Frustrating spins 1/2 and 3/2 on a doubly bridged pair of triangles

Sites 1, 6 have spin s = 3/2; sites 2, 3, 4, 5 have spin s = 1/2. H = Σ J Sᵢ·Sⱼ over 8 bonds:
J = 2 on 1–2, 1–3, 4–6, 5–6
J = 1 on 2–5, 3–4
J = x on 2–3, 4–5
As x rises from 0, bound the first point x* at which the ground state's total spin changes.

Bounds are rounded outwards (lower ones down, upper ones up), and the intercepts and slopes of the states' lines are rounded up.

Write H = A + xB. For x ≤ 0, Lieb–Mattis applies to the sublattices {1,4,5} and {2,3,6}, of spins 3/2 + 2×1/2 = 5/2 and 2×1/2 + 3/2 = 5/2, so S = 0. Let E be the lowest energy with S = 0, and F that of the other 5 sectors. Certified diagonalization (<0.1 s) gives, at x = 0:
S | multiplets | energy ≥ | slope ⟨B⟩ ≤
0 | 6 | −10.240 | 0.497
1 | 14 | −10.034 | 0.498
2 | 15 | −7.556 | 0.492
3 | 11 | −4.132 | 0.474
The 2 sectors left out have energy ≥ 0.854.

Split B into solvable pieces:
  S₂·S₃ ≥ −(1/2)×(1/2 + 1) = −0.75; likewise S₄·S₅
So B ≥ −2×0.75 = −1.5. By Weyl, F ≥ −10.034 − 1.5x while E's state at x = 0 gives E ≤ −10.239 + 0.497x, so x* ≥ 0.205/1.997 ≥ 0.102.

E and F are concave, so they lie above their chords and below their states' lines ⟨A⟩ + x⟨B⟩. The spin holds while one of E's lines is under F's chords, and has changed once one of F's lines is under E's chords.
x = 2: E ≥ −9.25 with line −10.233 + 0.492x, and F ≥ −9.042 (S = 1) with line −10.028 + 0.494x.
  [0, 2] is safe: at worst, where two of E's lines meet at 0.006/0.005, −9.642 < −9.439.

So S = 0 for every x up to 2, and x* is larger, if it exists. Classical spins start to cant near 3.00. Further diagonalization finds a ground state with S = 0 at x = 3, 5 and 10.